Moments of a positive wave function for a sextic potential in three dimensions

(a) A particle in three dimensions has H = −∇² + V with V = r⁶ − 4r⁴ − 4r² (ħ²/2m = 1). E₀ is its lowest energy. Enclose E₀ by the method of Handy and Bessis, with no trial state.
(b) E₀ is its lowest energy with angular momentum ℓ = 1. The rest is as in (a).
(c) E₀ is its lowest energy with angular momentum ℓ = 3. The rest is as in (a).

Bounds are rounded outwards (lower ones down, upper ones up). Gaps and percentages come from the rounded numbers as printed.

(a) The ground state has no node, so work among radial states. Here ∇²ψ = ψ″ + 2ψ′/r, with weight r².

The lowest eigenfunction ψ is positive, so μₙ = (r²ⁿ e^(r² − r⁴/4), ψ) are moments of a positive measure; set μ₀ = 1. Moving H onto the test function gives Eμₙ = (H(r²ⁿ e^(r² − r⁴/4)), ψ), which fixes each next moment.

Eμ₀ = −6μ₀ − 3μ₁ gives μ₁ = (−E − 6)/3. Now μ₁ ≥ 0, that is E ≤ −6.

Eμ₁ = −6μ₀ − 14μ₁ + μ₂ gives μ₂ = (−E² − 20E − 66)/3. By Cauchy–Schwarz, μ₀μ₂ − μ₁² ≥ 0, that is −2E² − 36E − 117 ≥ 0. Its real zeros are near −13.7434 and −4.26. It is negative for E ≤ −13.75, so E₀ > −13.75.

Eμ₂ = −20μ₁ − 22μ₂ + 5μ₃ gives μ₃ = (−E³ − 42E² − 526E − 1572)/15. By Cauchy–Schwarz, μ₁μ₃ − μ₂² ≥ 0, that is −2E⁴ − 76E³ − 941E² − 4236E − 6174 ≥ 0. Its real zeros are near −17.2, −13.3961, −4.30 and −3.12. It is negative on [−13.39, −6], so E₀ < −13.39.

So −13.75 ≤ E₀ ≤ −13.39, a gap of 4.8% of the zero-point energy (7.50). Numerically (uncertified) E₀ ≈ −13.549. On the same scale the lower bound misses it by 2.7%, and the upper bounds −6.00 and −13.39 by 101% and 2.1%.

(b) Writing ψ = rYf(r), with Y a spherical harmonic, makes f a radial function in 5 dimensions, with ∇²f = f″ + 4f′/r and weight r⁴.

The lowest eigenfunction f is positive, so μₙ = (r²ⁿ e^(r² − r⁴/4), f) are moments of a positive measure; set μ₀ = 1. Moving H onto the test function gives Eμₙ = (H(r²ⁿ e^(r² − r⁴/4)), f), which fixes each next moment.

Eμ₀ = −10μ₀ − μ₁ gives μ₁ = −E − 10. Now μ₁ ≥ 0, that is E ≤ −10.

Eμ₁ = −10μ₀ − 18μ₁ + 3μ₂ gives μ₂ = (−E² − 28E − 170)/3. By Cauchy–Schwarz, μ₀μ₂ − μ₁² ≥ 0, that is −2E² − 44E − 235 ≥ 0. Its real zeros are near −12.8708 and −9.13. It is negative for E ≤ −12.88, so E₀ > −12.88.

Eμ₂ = −28μ₁ − 26μ₂ + 7μ₃ gives μ₃ = (−E³ − 54E² − 982E − 5260)/21. By Cauchy–Schwarz, μ₁μ₃ − μ₂² ≥ 0, that is −2E⁴ − 100E³ − 1651E² − 10700E − 22250 ≥ 0. Its real zeros are near −24.4, −12.4767, −9.18 and −3.99. It is negative on [−12.47, −10], so E₀ < −12.47.

So −12.88 ≤ E₀ ≤ −12.47, a gap of 4.9% of the height above the bottom of the well (8.34). Numerically (uncertified) E₀ ≈ −12.711. On the same scale the lower bound misses it by 2.0%, and the upper bounds −10.00 and −12.47 by 33% and 2.9%.

(c) Writing ψ = r³Yf(r), with Y a spherical harmonic, makes f a radial function in 9 dimensions, with ∇²f = f″ + 8f′/r and weight r⁸.

Eμ₀ = 3μ₁ − 18μ₀ gives μ₁ = (E + 18)/3. Now μ₁ ≥ 0, that is E ≥ −18.

Eμ₁ = −18μ₀ − 26μ₁ + 7μ₂ gives μ₂ = (E² + 44E + 522)/21. By Cauchy–Schwarz, μ₀μ₂ − μ₁² ≥ 0, that is −2E² − 60E − 351 ≥ 0. Its real zeros are near −22.0 and −7.9644. It is negative for E ≥ −7.96, so E₀ < −7.96.

Eμ₂ = −44μ₁ − 34μ₂ + 11μ₃ gives μ₃ = (E³ + 78E² + 2326E + 23292)/231. By Cauchy–Schwarz, μ₁μ₃ − μ₂² ≥ 0, that is −2E⁴ − 148E³ − 3335E² − 24588E − 31266 ≥ 0. Its real zeros are near −39.2, −21.6, −11.599 and −1.59. It is negative on [−18, −11.6], so E₀ > −11.6.

So −11.60 ≤ E₀ ≤ −7.96, a gap of 30% of the height above the bottom of the well (12.2). Numerically (uncertified) E₀ ≈ −8.804. On the same scale the lower bounds −18.00 and −11.60 miss it by 75% and 23%, and the upper by 6.9%.